Weighted Anderson clusters for the spin-1 Heisenberg bond-alternating chain with three-site exchange

Each cell n ∈ ℤ has spins aₙ and bₙ of length 1 (ħ = 1), and

H = Σₙ [aₙ·bₙ + 1.5 bₙ·aₙ₊₁ + 0.05 ({aₙ·bₙ, bₙ·aₙ₊₁} + {bₙ·aₙ₊₁, aₙ₊₁·bₙ₊₁})],

where braces are an anticommutator. Bound the ground-state energy per cell, e, by sharing each coupling among its copies in a finite cluster, equally and then optimally.

Gaps come from the printed, rounded bounds.

If the translates of K add up to H, then e is at least K's lowest level. All bounds are verified and rounded outwards. On the consecutive sites a₁, b₁, a₂, b₂ (written a₁…b₂), equal shares give

K = (1/2) (a₁·b₁ + a₂·b₂) + (3/2) b₁·a₂ + (1/20) ({a₁·b₁, b₁·a₂} + {b₁·a₂, a₂·b₂}).

For total spin 0, with a₁ + b₁ of length 0, 1 or 2, the matrix is [[−2, 4√3/5, 0], [4√3/5, −33/20, √15/4], [0, √15/4, −31/20]]. The sectors of K begin at −3.4581 for total spin 0 (3 multiplets), −3.349 for 1 (6), −3.097 for 2 (6), −1.176 for 3 (3) and 2.7 for 4 (1). The lowest is a root of 250λ³ + 1300λ² + 1525λ + 66. So e ≥ −3.459.

On a₁…a₃, equal shares give

K = (1/2) (a₁·b₁ + a₂·b₂) + (3/4) (b₁·a₂ + b₂·a₃) + (1/40) ({a₁·b₁, b₁·a₂} + {a₂·b₂, b₂·a₃}) + (1/20) {b₁·a₂, a₂·b₂}.

The lowest sectors of K begin at −2.985 for total spin 0 (6 multiplets), −3.4263 for 1 (15), −2.627 for 2 (15) and −1.482 for 3 (10). So e ≥ −3.427.

The lowest multiplet has ⟨a₁·b₁⟩ = −1.36 and ⟨a₂·b₂⟩ = −0.76; ⟨b₁·a₂⟩ = −1.58 and ⟨b₂·a₃⟩ = −1.88; ⟨{a₁·b₁, b₁·a₂}⟩ = 3.40 and ⟨{a₂·b₂, b₂·a₃}⟩ = 2.18. To first order, moving part of a positive coupling to a copy with a higher mean raises the level, though the joint optimum need not follow this for every copy. Optimizing and rounding gives

K = 0.25 a₁·b₁ + 0.75 a₂·b₂ + b₁·a₂ + 0.5 b₂·a₃ + 0.05 {a₂·b₂, b₂·a₃} + 0.05 {b₁·a₂, a₂·b₂}.

The lowest sectors of K begin at −3.079 for total spin 0, −3.3384 for 1, −2.843 for 2 and −2.064 for 3. So e ≥ −3.339. This cluster's −3.338 in the table below uses the shares before rounding.

Matrix-product states of bond dimension χ give e ≤ −3.075 (χ = 2), −3.246 (χ = 4), −3.258 (χ = 8) and −3.263 (χ = 16 to 48). For 7 of the 12 clusters tried, picked by their results, the table has the lower bound with equal shares, that level's total spin, and the bound with optimized shares. A gap is the distance to −3.263 as a fraction of |e| ≈ 3.263.

cluster | spins | states | equal shares | total spin | gap | optimized | gap | time
a₁…b₂ | 4 | 81 | −3.459 | 0 | 6.0% | −3.459 | 6.0% | 0.01 s
a₁…a₃ | 5 | 243 | −3.427 | 1 | 5.0% | −3.338 | 2.3% | 0.05 s
a₁…b₃ | 6 | 729 | −3.380 | 0 | 3.6% | −3.337 | 2.3% | 0.1 s
a₁…a₄ | 7 | 2187 | −3.378 | 1 | 3.5% | −3.300 | 1.1% | 0.2 s
a₁…b₄ | 8 | 6561 | −3.350 | 0 | 2.7% | −3.300 | 1.1% | 2 s
b₁…a₅ | 8 | 6561 | −3.349 | 0 | 2.6% | −3.300 | 1.1% | 2 s
a₁…a₅ | 9 | 19683 | −3.352 | 1 | 2.7% | −3.284 | 0.64% | 4 s

So −3.284 ≤ e ≤ −3.263. The lower bound comes from the row a₁…a₅, by a separate certificate that is not printed. Optimized, a₁…a₃ already beats the −3.349 of eight spins with equal shares. On a₁…a₄ optimizing gains 0.078. With the rest kept equal, reweighting aₙ·bₙ alone recovers 68% of the unrounded gain; bₙ·aₙ₊₁ alone, 68%; {aₙ·bₙ, bₙ·aₙ₊₁} and {bₙ·aₙ₊₁, aₙ₊₁·bₙ₊₁} alone, 48% (separate gains need not add up).

On a₁…a₅, the rounded shares below, listed from left to right, prove e ≥ −3.285. This cluster's −3.284 in the table above uses the shares before rounding. At the optimum, some state of the lowest level gives all copies of a term one mean. The means are uncertified.

term | copies' means at equal shares | new shares | common mean at the optimum | trial state
aₙ·bₙ | −1.40, −0.98, −0.83, −0.71 | 0.1, 0.33, 0.38, 0.19 | −0.936 | −0.830
bₙ·aₙ₊₁ | −1.54, −1.72, −1.79, −1.90 | 0.34, 0.62, 0.46, 0.08 | −1.733 | −1.772
{aₙ·bₙ, bₙ·aₙ₊₁} | 3.44, 2.61, 2.26, 2.05 | 0.01, 0.02, 0.01, 0.01 | 2.515 | 2.250
{bₙ·aₙ₊₁, aₙ₊₁·bₙ₊₁} | 2.37, 2.19, 1.93 | 0.01, 0.03, 0.01 | 2.513 | 2.250

Periodic rings have the uncertified energies per cell −3.3365 for 3 cells (below [−3.284, −3.263]), −3.2994 for 4 (below) and −3.2836 for 5 (inside).

With coupling J on {aₙ·bₙ, bₙ·aₙ₊₁} and {bₙ·aₙ₊₁, aₙ₊₁·bₙ₊₁}, the cluster a₁…a₃ has these rounded best shares. The upper bounds use χ ≤ 16.

J | equal-share bound | shares of aₙ·bₙ | bₙ·aₙ₊₁ | {aₙ·bₙ, bₙ·aₙ₊₁} | e ≥ | e ≤
0.025 | −3.552 | 0.3, 0.7 | 1, 0.5 | 0.0125, 0.0125 | −3.485 | −3.387
0.075 | −3.323 | 0.3, 0.7 | 1.1, 0.4 | 0, 0.075 | −3.217 | −3.162
0.1 | −3.247 | 0.25, 0.75 | 1.25, 0.25 | 0, 0.1 | −3.120 | −3.085
0.15 | −3.184 | 0.4, 0.6 | 1.4, 0.1 | 0.1, 0.05 | −3.0107 | −3.0051